Choosing N-representability conditions beyond P, Q and G: 8 electrons in 7 orbitals of molecular silicon dioxide with its Si–O3 bond stretched to 2.75 Å

Molecular silicon dioxide (O₂Si, SMILES O=[Si]=O, with its heavy atoms numbered from the left), with its Si–O3 bond stretched from 1.49 to 2.75 Å. It lies along z. Bond lengths in Å: O1–Si 1.49. We keep 8 electrons in 7 atom-centred combinations of RHF/cc-pVDZ orbitals, and freeze the other 22. They are 1 = s(Si), 2 = px(O3), 3 = px(O1), 4 = px(Si), 5 = py(O1), 6 = py(Si), 7 = pz(O3).

H = Σ h_pq E_pq + ½ Σ (pq|rs)(E_pq E_rs − δ_qr E_ps), where E_pq = a_p†a_q + b_p†b_q, and a and b annihilate up and down electrons. Our bounds are for this finite model, defined by these rounded integrals, with h_pq = h_qp, (pq|rs) = (qp|rs) = (rs|pq) and all others zero. All energies are in millihartree.
h11 = −2437, h22 = −2370, h33 = −3064, h44 = −2172, h55 = −3064, h66 = −2171, h77 = −2413, h17 = −36, h24 = −1, h34 = −84, h56 = −84
(11|11) = 456, (11|22) = 227, (11|33) = 247, (11|44) = 372, (11|55) = 247, (11|66) = 372, (11|77) = 238, (22|22) = 798, (22|33) = 126, (22|44) = 179, (22|55) = 126, (22|66) = 179, (22|77) = 724, (33|33) = 775, (33|44) = 295, (33|55) = 698, (33|66) = 287, (33|77) = 131, (44|44) = 385, (44|55) = 287, (44|66) = 341, (44|77) = 184, (55|55) = 775, (55|66) = 295, (55|77) = 131, (66|66) = 385, (66|77) = 185, (77|77) = 811
(13|13) = 2, (14|14) = 72, (15|15) = 2, (16|16) = 72, (17|17) = 3, (27|27) = 40, (34|34) = 7, (35|35) = 38, (36|36) = 1, (45|45) = 1, (46|46) = 22, (56|56) = 7
(11|17) = 3, (11|23) = −1, (11|34) = −7, (11|56) = −7, (22|17) = −19, (22|23) = 5, (22|24) = −5, (22|34) = −6, (22|56) = −6, (33|23) = 1, (33|24) = −3, (33|34) = −10, (33|56) = −8, (44|17) = 1, (44|23) = −1, (44|24) = −2, (44|34) = 3, (44|56) = 3, (55|23) = 1, (55|24) = −3, (55|34) = −8, (55|56) = −9, (66|17) = 1, (66|23) = −1, (66|24) = −1, (66|34) = 3, (66|56) = 4, (77|17) = −22, (77|23) = 4, (77|24) = −4, (77|34) = −6, (77|56) = −6
(12|14) = 1, (12|27) = −1, (13|14) = −7, (14|27) = 2, (14|37) = 1, (14|47) = 1, (15|16) = −7, (16|57) = 1, (16|67) = 1, (17|24) = 1, (34|56) = 5, (35|36) = −1, (35|45) = −1, (35|46) = 4, (36|45) = 1

How cheaply can we bound the energy E of the lowest singlet to within 3? The variational 2-RDM (two-electron reduced density matrix) lower bound, or bootstrap, is a semidefinite program. Its unknowns are the one- and two-body moments (expectation values), and it minimizes ⟨H⟩ under conditions that the true state meets. The moments that it finds, the minimizer, need not be those of any state. They can be taken real, and averaged over spin rotations and the changes of orbitals' signs that leave H unchanged. We start with the sum rules ⟨N⟩ = 8, ⟨E_pq N⟩ = 8⟨E_pq⟩ and ⟨S²⟩ = 0, and with ⟨O†O⟩ ≥ 0 for every O that removes two electrons (the P condition), adds two (Q) or moves one (G). At each step we try further conditions, going on to larger ones, up to a limit, if none gains much. We shortlist them by their results, and from that list keep the cheapest that meets the target, or else the cheapest that gains at least nine tenths as much as the best.

For orbital 1, say, α1 = a1†a1, β1 = b1†b1, α1′ = 1 − α1, n1 = E11, m1 = 2 − n1, q1 = n1 − 1, S1 is its spin, and z1 and s1 project on zero and single occupation. A configuration lists the number of electrons in each orbital. The upper bound comes from a trial state, here the lowest singlet eigenvector, at −12901.93. Its main configurations, with their weights rounded down, are 2211200 19.8%, 2220110 19.4%, 2220200 18.4%, 2011202 8.0%, 2020112 7.7%, 2020202 7.4%. Numbers are computed in floating point unless they are called proved. Proved bounds are rounded outwards. Unproved energies and gains can be off by 1 in their last digit, as we round them so that they add up. Working uses the printed numbers, an expectation value given without working uses the unrounded moments, and a 0 may be a small number rounded.

Step 1. P, Q and G give −12920.44, which leaves a gap of 18.51. We show a few of the moments, rounded, in units of 10⁻³. We mostly pick ones that differ a lot from the trial state's, or that a test below depends on.
moment | meaning | trial state | minimizer
s2 | px(O3) singly occupied | 5 | 213
s7 | pz(O3) singly occupied | 72 | 318
z1 | s(Si) empty | 14 | 34
S1·S7 | spin correlation of s(Si) and pz(O3) | −53 | −135
S2·S4 | spin correlation of px(O3) and px(Si) | −3 | −70
E41² | a pair from s(Si) to px(Si) | −117 | −190
E61² | a pair from s(Si) to py(Si) | −118 | −198
Against the trial state, the minimizer changes the terms of H that move no electrons by −29.4. Among the others, it saves most on moving a pair from s(Si) to py(Si) (−5.7), then a pair from s(Si) to px(Si) (−5.2), then an electron from px(O3) to px(Si) (−4.0).

To find the numbered tests, we scan thousands of simple inequalities at the minimizer, and pick a few that it breaks, favouring short ones with a large estimated gain. For contrast, we sometimes add one that it meets.

(1) Let F be the part of H on s(Si) and py(Si), with the mean field of electrons outside (1 in orbital 2, 1 in orbital 3, 1 in orbital 4, 1 in orbital 5, 1 in orbital 7), which makes h11 = −1145.5, h66 = −899 and h16 = 0.
Diagonalizing it for each number of electrons and spin that can occur there, and rounding down to eighths, shows that F is at least: (0, 0) 0, (1, ½) −1145.5, (2, 0) −1847, (2, 1) −1744.5, (3, ½) −2062, (4, 0) −1904.
With X = n1 + n6 − 2 and T = S1 + S6, it follows that F ≥ L = −1847.25 − 458 X + 205 X² + 51 T². This is a subsystem constraint.
As plain numbers, the minimizer has ⟨F⟩ = −1851.01, ⟨X⟩ = 0.2463, ⟨X²⟩ = 0.4001 and ⟨T²⟩ = 0.4796, so ⟨F − L⟩ = −1851.01 + 1847.25 + 458(0.2463) − 205(0.4001) − 51(0.4796) ≈ 2.57, so it holds. The trial state gives 4.51.

(2) W = 2 S1·S7 + S1·S2 vanishes unless s(Si) has an unpaired electron. If only orbital 7 has one too, W ≥ −3/2, and if only 2 has, W ≥ −¾. If both have, W is ¾ in the quartet and −¾ ± ½√3 in the doublets. So, rounding down, W ≥ −(13/8) s1.
⟨(13/8) s1 + 2 S1·S7 + S1·S2⟩ = (13/8)(148) + 2(−135) + (−51) = −80.5, which is impossible. The trial state gives 9.3.

(3) X = q2 + q7, the electrons in px(O3) and pz(O3) less 2, takes integer values, so X² ≥ X.
⟨X⟩ = ⟨q2 + q7⟩ = 437 + (−286) = 151
⟨X²⟩ = ⟨2 − s2 − s7 + 2 q2q7⟩ = 2000 − 213 − 318 + 2(−690) = 89
⟨½X(X − 1)⟩ = ½(89) − ½(151) = −31, which is impossible. The trial state gives 2.2.

Erdahl's T1 condition is ⟨O†O + OO†⟩ ≥ 0 for any sum O of products of three annihilators. The three-body terms cancel. T2 is like T1, but for products of a creator followed by two annihilators. Braces limit O to some orbitals. Three sets in braces give the orbitals for each of O's three factors. We can ask that a few orbitals have a positive reduced density matrix, with only the electron numbers and spins that the other orbitals can complete. Its higher moments are new unknowns, shared with any other condition on those orbitals.
A condition's cost is its number of Lagrange multipliers: one for an equation or inequality, and r(r + 1)/2 for each spin block with r rows, which makes 3724 for P, Q and G. Its least eigenvalue is that of its matrix at the current minimizer, in the moments' units, with a row for each distinct product of operators. Its gain is the rise in the bound when we add it and solve again. A density matrix has a row for each allowed state. Higher moments are chosen to make the least eigenvalue as large as possible, even where kept conditions share them.
To search for good orbitals for a type of condition, we estimate the gains of many choices, solve with up to three of the most promising, and list the best. Other candidates may just take the orbitals of a numbered test. In all we solve with 16 conditions, and list 9.
condition | cost | least eigenvalue | gain
(2) alone | 1 | – | 1.52
(1) alone | 1 | – | 0.00
(3) alone | 1 | – | 3.72
(3) for every choice of orbitals | 21 | – | 4.33
T2 on {1,7} | 39 | −17 | 0.67
T2 on {1,5,6}†{1,6}{3,4} | 378 | −25 | 4.27
T1 on {4,5,6}{1,3,4,5}{1,3,5,6} | 796 | −26 | 7.20
T1 on {1,3,4,5,6} | 875 | −26 | 7.57
density matrix of {1,2,6,7} | 902 | −0.70 | 10.05
We keep the density matrix of {1,2,6,7}, and the gap falls to 8.46.

Step 2. The unit is now 10⁻⁴.
moment | meaning | trial state | minimizer
z1 | s(Si) empty | 136 | 237
S1·S3 | spin correlation of s(Si) and px(O1) | −18 | −196
S4·S7 | spin correlation of px(Si) and pz(O3) | −25 | −248
E61² | a pair from s(Si) to py(Si) | −1185 | −1716
E51E61 | electrons from s(Si) to py(O1) and from s(Si) to py(Si) | 621 | 952

(4) This tests the amplitude for moving two electrons from s(Si) to py(O1) and py(Si) with the T1 operators u = a5a6b6 and v = a1b1a6, writing (u,v) for ⟨u†v + vu†⟩.
(u,u) = ⟨α5α6β6 + α5′α6′β6′⟩ = ⟨½ − ½ s6 + ½ q5q6⟩ = 5000 − ½(3889) + ½(−5963) = 74
(v,v) = ⟨α1β1α6 + α1′β1′α6′⟩ = ⟨½ − ½ m1 + ½ q6 + z1 − ½ m1q6⟩ = 5000 − ½(1317) + ½(−5638) + 237 − ½(−144) = 1831.5
(u,v) = ⟨−a5†b6†b1a1⟩ = ⟨−½ E51E61⟩ = −½(952) = −476
For O = 4u + v, (O,O) = 16(74) + 1831.5 + 8(−476) = −792.5, which is impossible. The trial state gives 494. Mixing in 792.5/1286.5 ≈ 62% of the trial state would repair it, so alone it can close at most that much of the gap.

(5) W = S1·S7 − S1·S4 vanishes unless s(Si) has an unpaired electron. If only orbital 7 has one too, W ≥ −¾, and if only 4 has, W ≥ −¼. If both have, W is 0 in the quartet and ±½√3 in the doublets. So, rounding down, W ≥ −⅞ s1.
⟨⅞ s1 + S1·S7 − S1·S4⟩ = ⅞(842) + (−611) − 196 ≈ −70, which is impossible. The trial state gives 73. So alone it can close at most 70/143 ≈ 49% of the gap.

We solve with 17 conditions, and list 8.
condition | cost | least eigenvalue | gain
(4) alone | 1 | – | 0.19
(5) alone | 1 | – | 0.20
T1 on {1,5,6} | 37 | −66 | 0.51
T2 on {5,6} | 39 | −2.1 | 0.00
density matrix of {1,5,6} | 105 | −7.1 | 1.02
T2 on {2,3,4}†{1,5,6}{1,5,6} | 423 | −111 | 1.33
T1 on {1,4,5}{1,3,5,6}{3,4,5,6} | 796 | −144 | 2.48
T1 on {1,3,4,5,6} | 875 | −162 | 2.59
We keep T1 on {1,4,5}{1,3,5,6}{3,4,5,6}, and the gap falls to 5.98.

Step 3.
moment | meaning | trial state | minimizer
s2 | px(O3) singly occupied | 51 | 376
s7 | pz(O3) singly occupied | 718 | 1167
S2·S4 | spin correlation of px(O3) and px(Si) | −28 | −198
E71 | an electron from s(Si) to pz(O3) | 3111 | 3321
E64² | a pair from px(Si) to py(Si) | 13 | 88

(6) This tests the amplitude for moving two electrons from px(Si) and py(O1) to px(O1) and py(Si) with the T2 operators u = a4†a5a6, v = b6†b4a5, w = b6†b3a6 and x = b6†b2a5.
(u,u) = ⟨α4′α5α6 + α4α5′α6′⟩ = ⟨¼ − ¼ q4q5 − ¼ q4q6 + ¼ q5q6 − ⅓ S4·S5 − ⅓ S4·S6 + ⅓ S5·S6⟩ = 23
(v,v) = ⟨β4α5β6′ + β4′α5′β6⟩ = ⟨¼ + ¼ q4q5 − ¼ q4q6 − ¼ q5q6 − ⅓ S4·S5 − ⅓ S4·S6 + ⅓ S5·S6⟩ = 1766
(w,w) = ⟨β3α6β6′ + β3′α6′β6⟩ = ⟨½ s6 − ⅔ S3·S6⟩ = 2024
(x,x) = ⟨β2α5β6′ + β2′α5′β6⟩ = ⟨¼ + ¼ q2q5 − ¼ q2q6 − ¼ q5q6 − ⅓ S2·S5 − ⅓ S2·S6 + ⅓ S5·S6⟩ = 4310
(u,v) = ⟨−a6†b6†b4a4⟩ = ⟨−½ E64²⟩ = −44
(u,w) = ⟨a5†b6†b3a4⟩ = ⟨⅙ E53E64 + ⅓ E63E54⟩ = 26
(u,x) = ⟨−a6†b6†b2a4⟩ = ⟨−½ E62E64⟩ = −24
(v,w) = ⟨a6†b3†b4a5⟩ = ⟨⅓ E34E65 + ⅙ E64E35⟩ = 1851
(v,x) = ⟨b4†b2α5 − b4†b2β6⟩ = ⟨⅙ E42 + ⅓ E42q5 − ⅙ E42q6 + ⅙ E52E45 + ⅙ E62E46⟩ = 326
(w,x) = ⟨a6†b3†b2a5⟩ = ⟨⅓ E32E65 + ⅙ E62E35⟩ = −187
For O = 11u + 10v − 9w − x, (O,O) = 121(23) + 100(1766) + 81(2024) + 4310 + 220(−44) − 198(26) − 22(−24) − 180(1851) − 20(326) + 18(−187) = −9729, which is impossible. The trial state gives 5220. So alone it can close at most 9729/14949 ≈ 65% of the gap.

(7) This tests the amplitude for moving a pair from px(Si) to pz(O3) with the T1 operators u = a2a7b7, v = a2a4b4 and w = a4a7b7.
(u,u) = ⟨α2α7β7 + α2′α7′β7′⟩ = ⟨½ − ½ s7 + ½ q2q7⟩ = 14
(v,v) = ⟨α2α4β4 + α2′α4′β4′⟩ = ⟨½ − ½ s4 + ½ q2q4⟩ = 1548
(w,w) = ⟨α4α7β7 + α4′α7′β7′⟩ = ⟨½ − ½ s7 + ½ q4q7⟩ = 5625
(u,v) = ⟨a7†b7†b4a4⟩ = ⟨½ E74²⟩ = 242
(u,w) = ⟨−a4†a2 + a4†a2α7 + a4†a2β7⟩ = ⟨½ E42q7⟩ = −450
(v,w) = ⟨−a7†b7†b4a2⟩ = ⟨−½ E72E74⟩ = 273
For O = 15u − 2v + w, (O,O) = 225(14) + 4(1548) + 5625 − 60(242) + 30(−450) − 4(273) = −14145, which is impossible. The trial state gives 10575.

Occupation probabilities are only the diagonal of a density matrix: each pattern of up and down electrons on the orbitals gets a nonnegative probability.
We solve with 23 conditions, and list 12.
condition | cost | least eigenvalue | gain
(6) alone | 1 | – | 0.15
T1 on {2,4}{4,7}{4,7} | 22 | −65 | 0.16
occupation probabilities of {1,4,7} | 36 | 1.1 | 0.00
density matrix of {2,4,7} | 105 | −6.9 | 0.62
density matrices of all pairs | 315 | −4.5 | 0.00
T2 on {4,6}†{3,5}{2,4,6} | 378 | −60 | 0.59
T2 on {1,4,7} | 423 | −56 | 0.26
T1 on {1,2,4}{1,3,7}{1,2,4,7} | 616 | −122 | 0.76
T2 on {2,4,7}†{3,4}{2,4,7} | 681 | −75 | 0.16
T1 on {1,3,4,5,6} | 875 | −22 | 0.11
T1 on {1,2,3,4,7} | 875 | −143 | 0.90
density matrix of {3,4,5,6} | 902 | −1.9 | 1.87
The last addition has cut the gain of T1 on {1,3,4,5,6} from 2.59 to 0.11. We keep the density matrix of {3,4,5,6}, and the gap falls to 4.11.

Step 4.
moment | meaning | trial state | minimizer
S1·S3 | spin correlation of s(Si) and px(O1) | −18 | −147
S1·S4 | spin correlation of s(Si) and px(Si) | 22 | 135
E42 | an electron from px(O3) to px(Si) | 613 | 1111
E71 | an electron from s(Si) to pz(O3) | 3111 | 3342
E42E34 | electrons from px(O3) to px(Si) and from px(Si) to px(O1) | 536 | 1133
Against the trial state, the minimizer changes the terms of H that move no electrons by −0.9. Among the others, it saves most on moving an electron from s(Si) to pz(O3) (−2.9), then an electron from px(O3) to px(Si) (−2.0), then a pair from s(Si) to py(Si) (−1.2).

(8) This tests the amplitude for moving an electron from s(Si) to pz(O3) with the T2 operators u = b4†a3a4, v = b1†a1a3, w = b4†a2a4 and x = b7†a1a3.
(u,u) = ⟨α3α4β4′ + α3′α4′β4⟩ = ⟨½ s4 + ⅔ S3·S4⟩ = 30
(v,v) = ⟨α1β1′α3 + α1′β1α3′⟩ = ⟨½ m1 − z1 + ⅔ S1·S3⟩ = 343
(w,w) = ⟨α2α4β4′ + α2′α4′β4⟩ = ⟨½ s4 + ⅔ S2·S4⟩ = 1900
(x,x) = ⟨α1α3β7′ + α1′α3′β7⟩ = ⟨¼ + ¼ q3 − ¼ q7 − ¼ m1q3 + ¼ m1q7 − ¼ q3q7 + ⅓ S1·S3 + ⅓ S1·S7 + ⅓ S3·S7⟩ = 5150
(u,v) = ⟨a1†b4†b1a4⟩ = ⟨−⅔ S1·S4⟩ = −90
(u,w) = ⟨a3†a2α4 − a3†a2β4⟩ = ⟨−⅙ E32 − ⅙ E32q4 − ⅓ E42E34⟩ = −263
(u,x) = ⟨a4†b7†b4a1⟩ = ⟨⅙ E71 + ⅙ E71q4 + ⅓ E41E74⟩ = 133
(v,w) = 0
(v,x) = ⟨b7†b1α1′ − b7†b1α3⟩ = ⟨−⅓ E71 + ½ E71m1 − ⅓ E71q3 − ⅙ E31E73⟩ = −1195
(w,x) = 0
For O = 11u + 6v + w + x, (O,O) = 121(30) + 36(343) + 1900 + 5150 + 132(−90) + 22(−263) + 22(133) + 12(0) + 12(−1195) + 2(0) = −6052, which is impossible. The trial state gives 4583.

T2′ extends T2 by letting each of its two squares add its own single annihilators, on any of the same orbitals, to O.
We solve with 25 conditions, and list 10.
condition | cost | least eigenvalue | gain
(8) with any coefficients | 10 | −41 | 0.30
occupation probabilities of {1,4,7} | 36 | 0.79 | 0.00
T2 on {2,3} | 39 | −13 | 0.01
density matrix of {1,4,7} | 105 | −4.7 | 0.39
density matrices of {1,3,7}, {1,4,7}, {2,3,4} and {2,4,7} | 420 | −7.3 | 1.25
T2 on {1,2,3,4,7}†{1,4}{1,7} | 750 | −52 | 0.29
T1 on {1,7}{2,3,4}{3,4,6,7} | 823 | −120 | 0.74
T1 on {1,2,3,4,7} | 875 | −123 | 0.79
T2′ on {1,3,4,7}†{1,4}{1,2,3} | 1695 | −75 | 0.94
T1 on {1,7}{2,4,5,6}{1,3,4,6,7} | 1849 | −102 | 1.03
We keep the density matrices of {1,3,7}, {1,4,7}, {2,3,4} and {2,4,7}, and the gap falls to 2.86.

These four additions cost 3020, and meet the target. Leaving out each addition in turn would lose 1.91, 0.13, 1.85 and 1.25. So T1 on {1,4,5}{1,3,5,6}{3,4,5,6}, the costliest that the target can spare, could now be dropped, which would save 796 and leave a gap of 2.99. For comparison, P, Q and G would leave 6.21 with all of T1 at a cost of 6958, or 1.16 with all of T2′ at a cost of 74781.

For the conditions that we kept, the Lagrange multipliers write H as a constant plus terms with nonnegative expectation values (a sum-of-squares certificate, too long to print). Rounding them and the trial state, checking in exact arithmetic and rounding the result outwards proves −12904.79 ≤ E ≤ −12901.92.
Evaluating the certificate in the trial state shows where the remaining gap is, rounded so as to add up: 0.21 in P, 0.38 in Q, 1.26 in G, 0.27 in the density matrix of {1,2,6,7}, 0.09 in T1 on {1,4,5}{1,3,5,6}{3,4,5,6}, 0.23 in the density matrix of {3,4,5,6} and 0.42 in the density matrices of {1,3,7}, {1,4,7}, {2,3,4} and {2,4,7}.